Free energy of a spin-1/2 Heisenberg cluster of seven sites

Quantum spins a, b, c, d, e, f, g of size 1/2 have H = ΣJ S·S′ = a·e + b·c + b·e + c·d + c·g + e·f + 2 (a·f + b·d + c·e). With ħ and Boltzmann's constant 1, bound F = −T ln Z at T = 1.

Bounds are rounded outwards (lower ones down, upper ones up), and the gaps between them come from the printed numbers.

There are 2⁷ = 128 states. With X = S(S + 1) = 3/4, the means mₙ of Hⁿ over them are m₁ = 0, m₂ = ΣJ²XX′/3 = (6×(3/4)² + 3×4×(3/4)²)/3 = 27/8 and, with three triangles, aef, bcd and bce, m₃ = (2/3)ΣΠ(JX) − ΣJ³XX′/6 = (2/3)(3×27/32) − (135/8)/6 = −9/8. Exact integer traces give the next ones as 27, −1065/32, 80427/256, −99771/128.

Adding angular momenta, e·(a + b + f) ≥ −5/4, 2 a·f ≥ −3/2, c·(b + d + g) ≥ −5/4, 2 b·d ≥ −3/2 and 2 c·e ≥ −3/2, so H ≥ −7. Parallel spins give the ceiling 3.

Z/128 is the mean over the spectrum of φ(x) = exp(−x), whose derivatives alternate in sign. A Gauss, Radau or Lobatto rule replaces the spectrum by a few weighted nodes with the same first K moments. It fixes none, one or both of those two ends as nodes, and the others are the roots of an orthogonal polynomial. By Hermite's remainder it overestimates Z if it has a node at −7, and otherwise underestimates it.
K = 2: Radau gives (27/419) φ(−7) + (392/419) φ(27/56) ≈ 70.67 + 0.58, so F ≥ −9.119.
   Radau gives (8/11) φ(−9/8) + (3/11) φ(3) ≈ 2.240 + 0.014, so F ≤ −5.664.
K = 3: Lobatto gives 0.020144 φ(−7) + 0.7559 φ(−33/47) + 0.22392 φ(3) ≈ 22.09 + 1.53 + 0.01, so F ≥ −8.015.
   Gauss, from the roots of 24x² + 8x − 81, gives 0.45482 φ((−2 − 7√10)/12) + 0.54518 φ((−2 + 7√10)/12) ≈ 3.399 + 0.102, so F ≤ −6.105.
K = 4: Radau, from the roots of 1039x² − 412x − 3141, gives 0.007218 φ(−7) + 0.5382 φ(−1.552) + 0.4546 φ(1.948) ≈ 7.92 + 2.54 + 0.06, so F ≥ −7.206.
   Radau, from the roots of 53x² + 126x − 57, gives 0.24964 φ(−2.7662) + 0.5976 φ(0.3888) + (325/2128) φ(3) ≈ 3.969 + 0.405 + 0.008, so F ≤ −6.329.
K = 5: Lobatto, from the roots of 19896x² + 32275x − 31947, gives 0.002658 φ(−7) + 0.32828 φ(−2.3156) + 0.5326 φ(0.6934) + 0.1365 φ(3) ≈ 2.915 + 3.326 + 0.266 + 0.007, so F ≥ −6.726.
   Gauss, from the roots of x³ + 1.345x² − 7.552x − 3.413, gives 0.1424 φ(−3.313) + 0.5605 φ(−0.4296) + 0.2971 φ(2.398) ≈ 3.911 + 0.861 + 0.027, so F ≤ −6.420.
K = 6: Radau, from the roots of x³ + 0.47888x² − 7.2085x − 0.79587, gives 0.001129 φ(−7) + 0.20207 φ(−2.8833) + 0.5384 φ(−0.1098) + 0.2584 φ(2.514) ≈ 1.238 + 3.612 + 0.601 + 0.021, so F ≥ −6.552.
   Radau, from the roots of x³ + 3.6589x² − 2.0499x − 5.9020, gives 0.077757 φ(−3.7888) + 0.44216 φ(−1.1848) + 0.36893 φ(1.3147) + 0.1112 φ(3) ≈ 3.4371 + 1.4459 + 0.0991 + 0.0055, so F ≤ −6.458.

Twenty traces took <0.01 s. Gaps are relative to −T ln 128 − F, which is 1.62 at the last row's midpoint, and K = 11 is skipped.
K | F ≥ | F ≤ | gap
6 | −6.552 | −6.458 | 5.8%
7 | −6.498 | −6.472 | 1.6%
8 | −6.4817 | −6.4760 | 0.35%
9 | −6.47768 | −6.47674 | 0.058%
10 | −6.47701 | −6.47686 | 0.0093%
12 | −6.4768760 | −6.4768742 | 0.00011%
13 | −6.47687455 | −6.47687438 | 1.0×10⁻⁵%
For the lower bound at K = 6, the bond-by-bond floor −9 gives −6.669, and the floor −4.70 from a certified diagonalization gives −6.486.

The susceptibility has χT = tr M²e^(−H/T)/Z, with M = ΣSᶻ. The same rules bound that trace, on the spectrum weighted by M², and it is divided by the opposite bound on Z. The mean of M² over all states is ΣX/3 = 7/4, that of M²H is (2/9)ΣJXX′ = 3/2, and higher powers of H give 211/32, 351/32, 3105/64, 10637/128. With K = 12:
T | F ≥ | F ≤ | χT ≥ | χT ≤
4 | −19.838 | −19.837 | 1.401 | 1.402
2 | −10.559 | −10.558 | 1.114 | 1.115
1 | −6.477 | −6.476 | 0.711 | 0.712
1/2 | −5.146 | −5.143 | 0.343 | 0.347
1/4 | −5.04 | −4.86 | 0.12 | 0.98